The best order of 6 unequal ions in a linear harmonic trap

6 classical particles move on the x axis: 4 of kind A (charge q = 1, trap energy 0.5x²) and 2 of kind B (charge q = 9, trap energy 0.5x²). A pair at distance r adds qq′/r. Find the order in the ground state, and enclose its energy E₀.

Bounds, including the cost of other orders, are rounded outwards (lower ones down, upper ones up), and the closest rival's energy down and its slack up. Percentages come from the printed bounds.

Clusters first. Write each trap energy as kx²/2. The k total 6, so Lagrange's identity bounds the trap energy below by Σ_pairs kk′r²/12, and each pair can be minimized alone.
pair | number | energy | best r | minimum
AA | 6 | (1/12)r² + 1/r | 1.817 | 0.82548
AB | 8 | (1/12)r² + 9/r | 3.78 | 3.57165
BB | 1 | (1/12)r² + 81/r | 7.862 | 15.45364
So E₀ ≥ 48.97. The sum of a triple's three such pair energies has the minimum (certified as below) AAA 2.763 (×4), AAB 8.261 (×12), BAB 22.605 (×4). Each pair lies in 4 triples, and dividing the total by 4 gives E₀ ≥ 50.15. The 15 clusters of 4, divided by 6, give 50.96. The 6 clusters of 5, divided by 4, give 51.59.

In a fixed order each pair energy is convex in x′ − x, so it lies above its tangent at trial positions, a constant force qq′/r². The particles then decouple. With G the net force on one from the others, minimizing kx²/2 − Gx gives E ≥ E_trial − Σ (kx − G)²/(2k) for that whole order. Take BAAAAB at −4, −1.2, −0.4, 0.4, 1.2, 4. For each later particle, a row gives the distance, the pair energy and the force on that particle.
B₁ | 2.8, 3.214, 1.148 | 3.6, 2.5, 0.694 | 4.4, 2.045, 0.465 | 5.2, 1.731, 0.333 | 8, 10.125, 1.266
A₂ | 0.8, 1.25, 1.563 | 1.6, 0.625, 0.391 | 2.4, 0.417, 0.174 | 5.2, 1.731, 0.333
A₃ | 0.8, 1.25, 1.563 | 1.6, 0.625, 0.391 | 4.4, 2.045, 0.465
A₄ | 0.8, 1.25, 1.563 | 3.6, 2.5, 0.694
A₅ | 2.8, 3.214, 1.148
particle | G | kx | slack
B₁ | −3.906 | −4 | 0.0044
A₂ | −1.313 | −1.2 | 0.0064
A₃ | −0.162 | −0.4 | 0.028
A₄ | 0.162 | 0.4 | 0.028
A₅ | 1.313 | 1.2 | 0.0064
B₆ | 3.906 | 4 | 0.0044
The rows' pair energies sum to 19.615 + 4.023 + 3.92 + 3.75 + 3.214, and the trap adds 17.600. The minimum for BAAAAB is therefore in [52.044, 52.123].

trial for BAAAAB | lower | upper | gap/E₀
equal spacing 1.6 from −4, matched to the equilibrium | 25 | 59 | 65%
equilibrium rounded to 0.1 | 52.044 | 52.123 | 0.15%
equilibrium rounded to 0.01 | 52.1091 | 52.1160 | 0.013%
equilibrium rounded to 0.001 | 52.1154639 | 52.1154682 | 8.3×10⁻⁶%
Measured from the final upper bound, the cluster bounds leave 6.0%, 3.8%, 2.2% and 1.0%.

The closest rival, ABAAAB, taken at −3.8, −2.3, −0.2, 0.6, 1.4, 4.3, has the unbalanced forces −0.503, 0.6721, −0.0796, −0.1356, 0.1774, −0.1313, so it can't go below its energy less its slack, 60.853 − 0.390 = 60.463. Certifying all 9 orders (up to reflection) at their equilibria, in interval arithmetic, took 0.02 s.
rank | order | spacings | E, at least
1 | BAAAAB | 2.77, 0.82, 0.77, 0.82, 2.77 | 52.1154678
2 | ABAAAB | 1.59, 2.06, 0.80, 0.83, 2.84 | 60.82
3 | AABAAB | 0.81, 1.54, 1.84, 0.85, 2.92 | 65.32
4 | AAAABB | 0.82, 0.72, 0.72, 1.76, 4.18 | 66.28
5 | AAABAB | 0.81, 0.73, 1.59, 1.83, 3.04 | 67.06
6 | ABAABA | 1.55, 2.13, 0.84, 2.13, 1.55 | 70.50
7 | AABABA | 0.79, 1.49, 1.97, 2.25, 1.50 | 75.99
8 | AAABBA | 0.79, 0.70, 1.52, 3.50, 1.46 | 78.95
9 | AABBAA | 0.77, 1.44, 3.35, 1.44, 0.77 | 82.59
The first equilibrium's energy is at most 52.1154679. So 52.1154678 ≤ E₀ ≤ 52.1154679, and the ground state is BAAAAB. Any inequivalent order costs at least 8.7 more, about 17% of E₀.